3 to 15 fermions held together by springs and a Gaussian core in two dimensions

N identical fermions move in the two-dimensional continuum at zero total momentum, with H = Σpᵢ²/2m + Σv(rᵢⱼ) over all pairs and v(r) = r² + 2 exp(−(r/0.5)²). Units are ħ = m = 1. All have the same spin. Bound the bottom E of the spectrum for N = 3, 6, 9 and 15.

Bounds are rounded outwards (lower ones down, upper ones up), with each boson energy in the summary rounded up. Gaps come from the printed numbers.

Pairs. At zero total momentum H is the sum over pairs of ap² + v with a = 2/N (Hall–Post), so an even pair is above that operator's lowest even level, and an odd pair above its lowest odd one. Here every pair is odd.
Stars. H is also half the sum, over each choice of a central particle, of the others moving independently around it in ap² + v with a = 1/(N − 1) (Lévy-Leblond). They must fill its levels by Pauli's rule. Let Fₙ be the sum of the lowest n states; labels such as 1p count the levels within a partial wave. A spin state with n particles then contributes [(N − n)Fₙ + nFₙ₋₁]/2.
Upper bounds come from determinants of oscillator orbitals, the lowest being exp(−r²/2s), filled in the order x, y, xx, xy, …. With Q quanta, their internal kinetic energy is (Q + (N − 1))/2s, and their potential energy is a sum of Talmi integrals Iₖ, the means of v in the densities r²ᵏ exp(−r²/2s). As v is convex in r², any tangent α + λr² lies below it, and that solvable problem bounds E from the same side (envelope theory).

N = 3. At a = 2/3 the even and odd levels are at least 2.045 and 3.367. So E ≥ 3 × 3.367 ≥ 10.10. At a = 1/2 the lowest states are at or above 1.864 (1s) and 2.952 (1p ×2), so E ≥ 1.5 F₂ = 1.5 × 4.816 ≥ 7.22. The determinant has Q = 2 and ⟨H⟩ = 2/s + 3I₁. At s = 0.428, I₀, I₁, … ≈ 1.3081, 1.8142, so ⟨H⟩ ≈ 4.673 + 5.443 and E ≤ 10.12. The tangent at r = 1.28 has α ≈ 0.02153 and λ ≈ 0.9886, so E ≥ 3α + 4√(6λ) ≥ 9.80.

N = 6. At a = 1/3 the even and odd levels are at least 1.658 and 2.471. So E ≥ 15 × 2.471 ≥ 37.06. At a = 1/5 the lowest states are at or above 1.463 (1s), 2.006 (1p ×2) and 2.766 (1d ×2), so E ≥ 3 F₅ = 3 × 11.007 ≥ 33.02. The determinant has Q = 8 and ⟨H⟩ = 6.5/s + 15I₁ − 9I₂ + 9I₃. At s = 0.308, I₀, I₁, … ≈ 1.193367, 1.398676, 1.896117, 2.477891, so ⟨H⟩ ≈ 21.10390 + 26.21611 and E ≤ 47.33. The tangent at r = 1.23 has α ≈ 0.03320 and λ ≈ 0.9812, so E ≥ 15α + 13√(12λ) ≥ 45.10.

N = 9. At a = 2/9 the even and odd levels are at least 1.498 and 2.090. So E ≥ 36 × 2.090 ≥ 75.24. At a = 1/8 the lowest states are at or above 1.331 (1s), 1.690 (1p ×2), 2.243 (1d ×2), 2.589 (2s) and 2.881 (1f ×2), so E ≥ 4.5 F₈ = 4.5 × 17.548 ≥ 78.96. The determinant has Q = 17 and ⟨H⟩ = 12.5/s + (285/8)I₁ − 39I₂ + (459/8)I₃ − (147/4)I₄ + (75/4)I₅. At s = 0.253, I₀, I₁, … ≈ 1.1674, 1.2307, 1.5903, 2.0479, 2.5379, 3.0386, so ⟨H⟩ ≈ 49.41 + 63.03 and E ≤ 112.44. The tangent at r = 1.22 has α ≈ 0.03611 and λ ≈ 0.9792, so E ≥ 36α + 25√(18λ) ≥ 106.25.

N = 15. At a = 2/15 the even and odd levels are at least 1.347 and 1.728. So E ≥ 105 × 1.728 ≥ 181.4. At a = 1/14 the lowest states are at or above 1.213 (1s), 1.419 (1p ×2), 1.785 (1d ×2), 2.140 (2s), 2.231 (1f ×2), 2.475 (2p ×2), 2.720 (1g ×2) and 2.881 (2d ×2), so E ≥ 7.5 F₁₄ = 7.5 × 30.375 ≥ 227.8. The determinant has Q = 40 and ⟨H⟩ = 27/s + ⟨V⟩. At s = 0.198, ⟨H⟩ ≈ 136.4 + 181.2 and E ≤ 317.6. The tangent at r = 1.19 has α ≈ 0.04621 and λ ≈ 0.9723, so E ≥ 105α + 54√(30λ) ≥ 296.4.

Summary. The first bound puts every pair in the even level. The gap is between the best lower bound and the upper one, relative to the trial state's kinetic energy.
N | no Pauli rule | parity | stars | envelope | upper bound | gap
3 | 6.13 | 10.10 | 7.22 | 9.80 | 10.12 | 0.43% (parity)
6 | 24.87 | 37.06 | 33.02 | 45.10 | 47.33 | 11% (envelope)
9 | 53.92 | 75.24 | 78.96 | 106.25 | 112.44 | 13% (envelope)
15 | 141.4 | 181.4 | 227.8 | 296.4 | 317.6 | 16% (envelope)
Subtracting the energy of a Gaussian state of as many bosons proves that antisymmetry costs at least 10.10 − 6.20 = 3.90 for N = 3, 45.10 − 25.40 = 19.70 for N = 6, 106.25 − 55.58 = 50.67 for N = 9 and 296.4 − 148.1 = 148.3 for N = 15.